26 free fermions in a polyomino of 15 squares

· A B C · ·
· D E F G H
I J K L M ·
· · N O · ·

A to O are unit squares. Spinless fermions fill the lowest 26 levels λₙ of the continuum −∇² in their union, which has hard walls. Bound each level and the total energy. Which level is sin πx sin πy?

Bounds are rounded outwards (lower ones down, upper ones up). Gaps and percentages come from the printed bounds.

With area 15, the Li–Yau bound on the sum is 2π×26²/15 ≥ 283.1. Cutting the region into rectangles, and freeing each side that isn't entirely wall, lowers every level. A rectangle's levels are π² times the sum of (half-waves/length)² along x and y:

piece | size | hard on | levels/π²
ABCDEFJKL | 3×3 | top | 0 + (1/6)² = 1/36; (1/3)² + (1/6)² = 5/36; 0 + (1/2)² = 1/4; (1/3)² + (1/2)² = 13/36; (2/3)² + (1/6)² = 17/36; 0 + (5/6)² = 25/36; (2/3)² + (1/2)² = 25/36; (1/3)² + (5/6)² = 29/36; 1 + (1/6)² = 37/36; (2/3)² + (5/6)² = 41/36; 1 + (1/2)² = 5/4; 0 + (7/6)² = 49/36; (1/3)² + (7/6)² = 53/36; 1 + (5/6)² = 61/36; (2/3)² + (7/6)² = 65/36; (4/3)² + (1/6)² = 65/36; (4/3)² + (1/2)² = 73/36; 0 + (3/2)² = 9/4; too high: (1/3)² + (3/2)² = 85/36
GH | 2×1 | right, top | (1/4)² + (1/2)² = 5/16; (3/4)² + (1/2)² = 13/16; (5/4)² + (1/2)² = 29/16; (1/4)² + (3/2)² = 37/16; too high: (3/4)² + (3/2)² = 45/16
I | 1×1 | left, bottom, top | (1/2)² + 1 = 5/4; too high: (3/2)² + 1 = 13/4
M | 1×1 | right, bottom | (1/2)² + (1/2)² = 1/2; too high: (1/2)² + (3/2)² = 5/2
NO | 2×1 | left, right, bottom | (1/2)² + (1/2)² = 1/2; 1 + (1/2)² = 5/4; too high: (1/2)² + (3/2)² = 5/2

Hard partitions raise every level:

piece | size | levels/π²
ABCDEFJKL | 3×3 | (1/3)² + (1/3)² = 2/9; (1/3)² + (2/3)² = 5/9; (2/3)² + (1/3)² = 5/9; (2/3)² + (2/3)² = 8/9; (1/3)² + 1 = 10/9; 1 + (1/3)² = 10/9; (2/3)² + 1 = 13/9; 1 + (2/3)² = 13/9; (1/3)² + (4/3)² = 17/9; (4/3)² + (1/3)² = 17/9; 1 + 1 = 2; (2/3)² + (4/3)² = 20/9; (4/3)² + (2/3)² = 20/9; 1 + (4/3)² = 25/9; (4/3)² + 1 = 25/9; (1/3)² + (5/3)² = 26/9; (5/3)² + (1/3)² = 26/9; (2/3)² + (5/3)² = 29/9; (5/3)² + (2/3)² = 29/9; too high: (4/3)² + (4/3)² = 32/9
GM | 1×2 | 1 + (1/2)² = 5/4; 1 + 1 = 2; 1 + (3/2)² = 13/4; too high: 2² + (1/2)² = 17/4
H, I | 1×1 | 1 + 1 = 2; too high: 1 + 2² = 5
NO | 2×1 | (1/2)² + 1 = 5/4; 1 + 1 = 2; (3/2)² + 1 = 13/4; too high: (1/2)² + 2² = 17/4

Crouzeix–Raviart levels μₙ on triangles of diameter at most h give 1/λₙ ≤ 1/μₙ + (0.1893h)² (Liu). This proves λ₂₉ ≥ 31.3, which lets the Lehmann–Goerisch method turn 28 piecewise polynomial Ritz functions into lower bounds. Level by level, there are four lower bounds and two upper ones:

n | ≥ cut | ≥ enclosing 6×4 box | ≥ Liu | ≥ Lehmann | ≤ Ritz | ≤ partitioned
1 | 0.27 | 0.89 | 1.62 | 1.63252 | 1.63253 | 2.20
2 | 1.37 | 1.71 | 3.61 | 3.62758 | 3.62759 | 5.49
3 | 2.46 | 2.74 | 4.33 | 4.36289 | 4.36291 | 5.49
4 | 3.08 | 3.08 | 6.17 | 6.20390 | 6.20392 | 8.78
5 | 3.56 | 3.56 | 6.70 | 6.72830 | 6.72832 | 10.97
6 | 4.66 | 4.93 | 8.35 | 8.40627 | 8.40630 | 10.97
7 | 4.93 | 5.00 | 9.67 | 9.75613 | 9.75617 | 12.34
8 | 4.93 | 5.82 | 10.62 | 10.69416 | 10.69418 | 12.34
9 | 6.85 | 6.64 | 10.91 | 10.98315 | 10.98317 | 14.26
10 | 6.85 | 6.85 | 12.34 | 12.43115 | 12.43118 | 14.26
11 | 7.95 | 7.47 | 12.85 | 12.93225 | 12.93228 | 18.65
12 | 8.01 | 8.01 | 14.65 | 14.74847 | 14.74849 | 18.65
13 | 10.14 | 9.32 | 15.18 | 15.27704 | 15.27706 | 19.74
14 | 11.24 | 9.93 | 15.80 | 15.90969 | 15.90973 | 19.74
15 | 12.33 | 10.14 | 16.80 | 16.95761 | 16.95765 | 19.74
16 | 12.33 | 10.48 | 17.51 | 17.64626 | 17.64628 | 19.74
17 | 12.33 | 10.96 | 19.60 | 19.73920 | 19.73921 | 19.74
18 | 13.43 | 12.33 | 19.95 | 20.15505 | 20.15513 | 21.94
19 | 14.53 | 12.33 | 20.64 | 20.82626 | 20.82630 | 21.94
20 | 16.72 | 12.40 | 22.13 | 22.36238 | 22.36247 | 27.42
21 | 17.82 | 14.05 | 22.95 | 23.24660 | 23.24678 | 27.42
22 | 17.82 | 14.25 | 23.87 | 24.16429 | 24.16444 | 28.52
23 | 17.88 | 15.42 | 24.67 | 24.92791 | 24.92819 | 28.52
24 | 20.01 | 15.69 | 26.64 | 26.92018 | 26.92076 | 31.81
25 | 22.20 | 15.90 | 26.79 | 27.08953 | 27.09024 | 31.81
26 | 22.82 | 16.51 | 27.36 | 27.67567 | 27.67634 | 32.08

Below, bracketing sums the cut and partitioned columns, and the finer Liu row and the last row sum theirs. The other rows are separate runs. Rows with a polynomial degree use Lehmann–Goerisch and Ritz, on meshes that are plain or graded towards the re-entrant corners. Liu's totals are compared with the last upper bound.

method | size | total ≥ | total ≤ | gap/upper | time
bracketing | 5 and 5 pieces | 276 | 485 | 43% | –
Liu, h = 0.35 | 680 edges | 358.4 | – | 12% | 0.1 s
Liu, h = 0.088 | 11360 edges | 401.7 | – | 0.91% | 2.1 s
degree 2 | 201 functions | 310 | 423 | 27% | 30 ms
degree 3 | 481 functions | 400.9 | 406.5 | 1.4% | 50 ms
degree 3, graded | 991 functions | 403.3 | 406.0 | 0.67% | 90 ms
degree 5, graded | 4301 functions | 405.4044 | 405.4077 | 0.00081% | 0.5 s

The function sin πx sin πy vanishes on every grid line, so 2π² = 19.739… is an exact level. Only the enclosure of λ₁₇ contains it, so it is that level, and simple. It has 15 nodal domains, where Courant's theorem allows 17.